NH⁶⁺ at a bond length of 0.12: a two-sided bound from Temple's inequality, with a James–Coolidge function

Electrons 1 and 2 move around two fixed nuclei on the z axis: A, of charge 7, at z = −0.06, and B, of charge 1, at z = 0.06. Electron 1's distances from them are a₁ and b₁, electron 2's are a₂ and b₂, u is the distance between the electrons, and ∇ acts on the coordinates of both. E is the ground-state energy. In atomic units, without the constant Coulomb energy between A and B,
  H = −∇²/2 + V, with V = −7/a₁ − 7/a₂ − 1/b₁ − 1/b₂ + 1/u.
The task is to bound E from both sides, without a basis set. Proved bounds are rounded outwards at each step, starting from unrounded values, and the window comes from the printed bounds.

Use the prolate spheroidal coordinates λ₁ = (a₁ + b₁)/0.12 and μ₁ = (a₁ − b₁)/0.12, let p₁ = λ₁² − μ₁², and likewise for electron 2, so that V = 1/u − 400λ₁/(3p₁) − 400λ₂/(3p₂) + 100μ₁/p₁ + 100μ₂/p₂. The ground state is unique and positive, so it is a function of λ₁, μ₁, λ₂, μ₂ and u that is symmetric in 1 and 2. With Δ = ∇²,
  |∇λ₁|² = 2500(λ₁² − 1)/(9p₁), |∇μ₁|² = 2500(1 − μ₁²)/(9p₁), |∇u|² = 2, Δλ₁ = 5000λ₁/(9p₁), Δμ₁ = −5000μ₁/(9p₁), Δu = 4/u,
  ∇λ₁·∇u = (λ₁(p₁ − λ₂² − μ₂² + 2500u²/9) + 2λ₂μ₁μ₂)/(2up₁),
  ∇μ₁·∇u = −(μ₁(−p₁ − λ₂² − μ₂² + 2500u²/9) + 2λ₁λ₂μ₂)/(2up₁),
and likewise with 1 and 2 exchanged. The other products of gradients are 0.

Let E₁ be the next level among states of this form. On these states (H − E)(H − E₁) ≥ 0, as no level lies between. For a trial state with mean ⟨H⟩ < E₁ and variance σ² = ⟨H²⟩ − ⟨H⟩², that gives
  ⟨H⟩ − σ²/(E₁ − ⟨H⟩) ≤ E ≤ ⟨H⟩ (Temple's inequality).
E₁ may be replaced by a proved lower bound that is still above ⟨H⟩, but not by a variational estimate, which is too high. So first bound E₁ from below.

Leaving out the repulsion can only lower each level, and leaves sums of two orbital energies. The two orbitals have opposite angular momenta about the axis, and a larger angular momentum costs more. The lowest such state of this form is 1σ², and every other is at least as high as 1σ2σ or 1π².

To bound the orbital energies from below, let T = (k² − ∇²)/2 for one electron, and let −U be its attraction to the nuclei. By the Birman–Schwinger principle, it has as many levels below −k²/2 as kT⁻¹U has eigenvalues above k. For one nucleus of charge Z, that operator's eigenvalues are Z/n, and its eigenfunctions are the Sturmians of shell n, which are hydrogen-like orbitals that all have the exponent k. Keep the shells n ≤ N on each nucleus, and raise its other eigenvalues to Z/(N + 1). The result is the constant 8/(N + 1) plus an operator of finite rank, whose eigenvalues come from the Sturmians' overlaps, such as (1 + kR) exp(−kR) for two 1s Sturmians a distance R apart. Solving for k, separately for each parity in x and y, gives these lower bounds:
  orbital | N = 1 | N = 2 | N = 3
  1σ | −30.47 | −30.31 | −30.26
  2σ | −8.31 | −8.13 | −8.11
  1π | −8.01 | −7.97 | −7.96
Those for N = 3 were verified in interval arithmetic. They give −38.37 for 1σ2σ and −15.92 for 1π², which proves E₁ ≥ −38.37.

Now take ψ = P exp(−S), with P a polynomial and S = α(λ₁ + λ₂) + β(μ₁ + μ₂). Then
  Hψ = (WP + ∇S·∇P − ΔP/2) exp(−S), with W = V + ΔS/2 − |∇S|²/2.
If every term of P has a factor 1 + u/2 or u², the pole 1/u cancels. The variance is the mean square of Hψ/ψ − ⟨H⟩, the deviation of the local energy. The tables of regions show where that is large, but do not steer the search. Each round screens the unused terms in a fixed list of 46, with rough integrals and exponents. It shortlists the three that look best and, at random, up to three that look poorer, optimizes these more accurately, and keeps whichever gives the least σ². From round 4 on, it also keeps the runner-up, not counting near-ties, if that cuts σ² by a further 12% or so. For each state that is kept, P is optimized again after S is rounded. These rounds are only computed, and the last state is then treated rigorously.

Start with S = 0.46(λ₁ + λ₂) + 0.37(μ₁ + μ₂) and P = 1 + u/2.
Then ⟨H⟩ ≈ −55.83 and σ² ≈ 4.9. Temple's correction is about 4.9/17 ≈ 0.29.

Round 1. Of five regions, which may overlap, these have the largest shares of the variance:
  region | probability | share of σ² | mean deviation there
  u < 0.2 | 26% | 46% | −0.8
  an electron within 0.05 of a nucleus | 10% | 37% | −0.7
  μ₁μ₂ > 0.4 | 14% | 26% | −1.8
With the parameters that minimize σ² for each shortlisted term:
  term | its coefficient | ⟨H⟩ | σ²
  (1 + u/2)(λ₁μ₁² + λ₂μ₂²) | 0.0086 | −55.83 | 3.17
  (1 + u/2)(μ₁² + μ₂²) | 0.013 | −55.83 | 2.54
  (1 + u/2)(λ₁μ₁ + λ₂μ₂) | no gain (meaning under about 1%)
  (1 + u/2)(λ₁μ₂² + λ₂μ₁²) | 0.0026 | −55.83 | 3.08
  u²(λ₁²μ₂ + λ₂²μ₁) | no gain
Keep (1 + u/2)(μ₁² + μ₂²). Rounded, S = 0.456(λ₁ + λ₂) + 0.363(μ₁ + μ₂) and P = (1 + u/2)(1 + 0.013(μ₁² + μ₂²)).
Then ⟨H⟩ ≈ −55.83 and σ² ≈ 2.5. Temple's correction is about 2.5/17 ≈ 0.15.

Round 2. Of five regions, which may overlap, these have the largest shares of the variance:
  region | probability | share of σ² | mean deviation there
  u < 0.2 | 26% | 43% | −1.2
  an electron within 0.05 of a nucleus | 10% | 14% | −0.1
  μ₁μ₂ > 0.4 | 14% | 21% | −1.1
With the parameters that minimize σ² for each shortlisted term:
  term | its coefficient | ⟨H⟩ | σ²
  (1 + u/2)(λ₁μ₂ + λ₂μ₁) | −0.0012 | −55.835 | 2.48
  u³ | −0.38 | −55.843 | 1.77
  u²(λ₁ + λ₂) | −0.023 | −55.842 | 1.79
  (1 + u/2)(μ₁³ + μ₂³) | 0.0019 | −55.834 | 2.49
  u² | −0.39 | −55.849 | 0.783
  u³(λ₁μ₂ + λ₂μ₁) | no gain
Keep u². Rounded, S = 0.452(λ₁ + λ₂) + 0.362(μ₁ + μ₂) and P = (1 + u/2)(1 + 0.014(μ₁² + μ₂²)) − 0.4u².
Then ⟨H⟩ ≈ −55.848 and σ² ≈ 0.79. Temple's correction is about 0.79/17 ≈ 0.046.

Round 3. Of five regions, which may overlap, these have the largest shares of the variance:
  region | probability | share of σ² | mean deviation there
  u < 0.2 | 27% | 37% | −0.1
  an electron within 0.05 of a nucleus | 10% | 20% | −0.2
  μ₁μ₂ > 0.4 | 15% | 17% | −0.1
With the parameters that minimize σ² for each shortlisted term:
  term | its coefficient | ⟨H⟩ | σ²
  u³ | 0.37 | −55.853 | 0.564
  (1 + u/2)(λ₁³ + λ₂³) | 0.000078 | −55.854 | 0.594
  (1 + u/2)(λ₁μ₁ + λ₂μ₂) | 0.0021 | −55.850 | 0.748
  (1 + u/2)(λ₁² + λ₂²) | 0.00098 | −55.854 | 0.609
Keep u³. Rounded, S = 0.451(λ₁ + λ₂) + 0.362(μ₁ + μ₂) and P = (1 + u/2)(1 + 0.014(μ₁² + μ₂²)) − 0.6u² + 0.4u³.
Then ⟨H⟩ ≈ −55.853 and σ² ≈ 0.58. Temple's correction is about 0.58/17 ≈ 0.034.

Round 4. Of five regions, which may overlap, these have the largest shares of the variance:
  region | probability | share of σ² | mean deviation there
  u < 0.2 | 27% | 36% | 0.1
  an electron within 0.05 of a nucleus | 10% | 27% | −0.4
  μ₁μ₂ > 0.4 | 15% | 21% | within ±0.05
With the parameters that minimize σ² for each shortlisted term:
  term | its coefficient | ⟨H⟩ | σ²
  (1 + u/2)(λ₁μ₁μ₂ + λ₂μ₁μ₂) | 0.00032 | −55.853 | 0.558
  (1 + u/2)(λ₁² + λ₂²) | 0.00074 | −55.855 | 0.482
Two more, within 2% of the best, are left out of the table.
Keep (1 + u/2)(λ₁² + λ₂²). Rounded, S = 0.454(λ₁ + λ₂) + 0.362(μ₁ + μ₂) and P = (1 + u/2)(1 + 0.014(μ₁² + μ₂²) + 0.0007(λ₁² + λ₂²)) − 0.6u² + 0.3u³.
Then ⟨H⟩ ≈ −55.856 and σ² ≈ 0.49. Temple's correction is about 0.49/17 ≈ 0.029.

Round 5. Of five regions, which may overlap, these have the largest shares of the variance:
  region | probability | share of σ² | mean deviation there
  u < 0.2 | 26% | 45% | within ±0.05
  an electron within 0.05 of a nucleus | 10% | 28% | −0.2
  μ₁μ₂ > 0.4 | 15% | 23% | 0.1
With the parameters that minimize σ² for each shortlisted term:
  term | its coefficient | ⟨H⟩ | σ²
  (1 + u/2)(λ₁μ₁ + λ₂μ₂) | 0.0024 | −55.856 | 0.442
  u²(μ₁ + μ₂) | no gain
  μ₁μ₂u³ | no gain
  (1 + u/2)(λ₁²λ₂ + λ₁λ₂²) | −0.000067 | −55.857 | 0.387
  u²(λ₁μ₂ + λ₂μ₁) | no gain
  λ₁λ₂(1 + u/2) | −0.00085 | −55.856 | 0.407
Keep (1 + u/2)(λ₁²λ₂ + λ₁λ₂²). Rounded, S = 0.453(λ₁ + λ₂) + 0.362(μ₁ + μ₂) and P = (1 + u/2)(1 + 0.014(μ₁² + μ₂²) + 0.001(λ₁² + λ₂²) − 0.00006(λ₁²λ₂ + λ₁λ₂²)) − 0.7u² + 0.4u³.
Then ⟨H⟩ ≈ −55.856 and σ² ≈ 0.39. Temple's correction is about 0.39/17 ≈ 0.023.

Round 6. With the parameters that minimize σ² for each shortlisted term:
  term | its coefficient | ⟨H⟩ | σ²
  u³(μ₁² + μ₂²) | −0.016 | −55.857 | 0.380
  (1 + u/2)(λ₁μ₁ + λ₂μ₂) | 0.0025 | −55.858 | 0.346
  (1 + u/2)(μ₁³ + μ₂³) | 0.0014 | −55.857 | 0.358
  u²(μ₁²μ₂ + μ₁μ₂²) | no gain
  u²(λ₁ + λ₂) | 0.020 | −55.857 | 0.360
  u²(λ₁μ₂² + λ₂μ₁²) | −0.00092 | −55.857 | 0.381
The table's best two together give σ² ≈ 0.304.
Keep (1 + u/2)(λ₁μ₁ + λ₂μ₂) and (1 + u/2)(μ₁³ + μ₂³). Rounded, S = 0.451(λ₁ + λ₂) + 0.365(μ₁ + μ₂) and P = (1 + u/2)(1 + 0.015(μ₁² + μ₂²) + 0.0009(λ₁² + λ₂²) − 0.00007(λ₁²λ₂ + λ₁λ₂²) + 0.003(λ₁μ₁ + λ₂μ₂) + 0.002(μ₁³ + μ₂³)) − 0.7u² + 0.4u³.
Then ⟨H⟩ ≈ −55.858 and σ² ≈ 0.32. Temple's correction is about 0.32/17 ≈ 0.019.

Round 7. Of five regions, which may overlap, these have the largest shares of the variance:
  region | probability | share of σ² | mean deviation there
  u < 0.2 | 26% | 49% | 0.1
  an electron within 0.05 of a nucleus | 10% | 32% | −0.2
  μ₁μ₂ > 0.4 | 15% | 29% | within ±0.05
With the parameters that minimize σ² for each shortlisted term:
  term | its coefficient | ⟨H⟩ | σ²
  (1 + u/2)(μ₁²μ₂ + μ₁μ₂²) | −0.00076 | −55.858 | 0.299
  u²(λ₁ + λ₂) | 0.020 | −55.858 | 0.276
  u²(μ₁³ + μ₂³) | no gain
  u²(λ₁μ₂ + λ₂μ₁) | no gain
Two more, within 2% of the best, are left out of the table.
Keep u²(λ₁ + λ₂). Rounded, S = 0.451(λ₁ + λ₂) + 0.365(μ₁ + μ₂) and P = (1 + u/2)(1 + 0.015(μ₁² + μ₂²) + 0.0008(λ₁² + λ₂²) − 0.0001(λ₁²λ₂ + λ₁λ₂²) + 0.003(λ₁μ₁ + λ₂μ₂) + 0.002(μ₁³ + μ₂³)) − 0.73u² + 0.2u³ + 0.02u²(λ₁ + λ₂).
Then ⟨H⟩ ≈ −55.858 and σ² ≈ 0.28. Temple's correction is about 0.28/17 ≈ 0.016.

Round 8. With the parameters that minimize σ² for each shortlisted term:
  term | its coefficient | ⟨H⟩ | σ²
  u²(λ₁² + λ₂²) | −0.0020 | −55.858 | 0.234
  (1 + u/2)(λ₁μ₁μ₂ + λ₂μ₁μ₂) | no gain
  u²(λ₁μ₁² + λ₂μ₂²) | no gain
  u³(λ₁ + λ₂) | −0.020 | −55.858 | 0.251
  u⁴ | −0.35 | −55.858 | 0.245
Keep u²(λ₁² + λ₂²). Rounded, S = 0.452(λ₁ + λ₂) + 0.365(μ₁ + μ₂) and P = (1 + u/2)(1 + 0.015(μ₁² + μ₂²) + 0.001(λ₁² + λ₂²) − 0.00012(λ₁²λ₂ + λ₁λ₂²) + 0.003(λ₁μ₁ + λ₂μ₂) + 0.002(μ₁³ + μ₂³)) − 0.85u² + 0.3u³ + 0.039u²(λ₁ + λ₂) − 0.0021u²(λ₁² + λ₂²).
Then ⟨H⟩ ≈ −55.858 and σ² ≈ 0.24. Temple's correction is about 0.24/17 ≈ 0.014.

Round 9. Of five regions, which may overlap, these have the largest shares of the variance:
  region | probability | share of σ² | mean deviation there
  u < 0.2 | 26% | 50% | 0.1
  an electron within 0.05 of a nucleus | 10% | 33% | within ±0.05
  μ₁μ₂ > 0.4 | 15% | 30% | within ±0.05
With the parameters that minimize σ² for each shortlisted term:
  term | its coefficient | ⟨H⟩ | σ²
  (1 + u/2)(λ₁²μ₁ + λ₂²μ₂) | no gain
  λ₁λ₂(1 + u/2) | −0.00069 | −55.858 | 0.228
  (1 + u/2)(λ₁λ₂μ₁ + λ₁λ₂μ₂) | −0.00034 | −55.858 | 0.211
  λ₁λ₂u² | 0.0019 | −55.858 | 0.227
  u³(λ₁μ₁ + λ₂μ₂) | no gain
One more, within 2% of the best, is left out of the table.
Keep (1 + u/2)(λ₁λ₂μ₁ + λ₁λ₂μ₂). Rounded, S = 0.452(λ₁ + λ₂) + 0.365(μ₁ + μ₂) and P = (1 + u/2)(1 + 0.015(μ₁² + μ₂²) + 0.001(λ₁² + λ₂²) − 0.00013(λ₁²λ₂ + λ₁λ₂²) + 0.004(λ₁μ₁ + λ₂μ₂) + 0.002(μ₁³ + μ₂³) − 0.0003(λ₁λ₂μ₁ + λ₁λ₂μ₂)) − 0.85u² + 0.28u³ + 0.04u²(λ₁ + λ₂) − 0.002u²(λ₁² + λ₂²).
Then ⟨H⟩ ≈ −55.858 and σ² ≈ 0.22. Temple's correction is about 0.22/17 ≈ 0.013.

Round 10. With the parameters that minimize σ² for each shortlisted term:
  term | its coefficient | ⟨H⟩ | σ²
  u²(μ₁² + μ₂²) | −0.012 | −55.858 | 0.201
  λ₁λ₂u² | 0.0022 | −55.858 | 0.202
  (1 + u/2)(λ₁²μ₁ + λ₂²μ₂) | no gain
  u⁴(μ₁ + μ₂) | no gain
  (1 + u/2)(λ₁³ + λ₂³) | 0.000075 | −55.859 | 0.194
One more, within 2% of the best, is left out of the table.
Keep (1 + u/2)(λ₁³ + λ₂³). Rounded, S = 0.45(λ₁ + λ₂) + 0.365(μ₁ + μ₂) and P = (1 + u/2)(1 + 0.015(μ₁² + μ₂²) + 0.0002(λ₁² + λ₂²) − 0.00012(λ₁²λ₂ + λ₁λ₂²) + 0.004(λ₁μ₁ + λ₂μ₂) + 0.0017(μ₁³ + μ₂³) − 0.0003(λ₁λ₂μ₁ + λ₁λ₂μ₂) + 0.00008(λ₁³ + λ₂³)) − 0.87u² + 0.35u³ + 0.043u²(λ₁ + λ₂) − 0.003u²(λ₁² + λ₂²).
Then ⟨H⟩ ≈ −55.858 and σ² ≈ 0.20. Temple's correction is about 0.20/17 ≈ 0.012.
One more round still finds a gain, but only 10 rounds were planned, so stop here.

For the last state kept, Neumann's expansion of 1/u reduces the integrals to one dimension, where they were enclosed in interval arithmetic. One term of (Hψ)² has a factor 1/u², which that expansion can't treat. It is the square of a vector's component along the line between the electrons, and where they are close it was bounded by the whole vector's square, which adds a little to the variance. The result is ⟨H⟩ ≈ −55.85831 and σ² ≤ 0.202. Temple's correction is at most 0.202/17.4 ≤ 0.0117, which proves −55.8701 ≤ E ≤ −55.8583, a window of 0.012.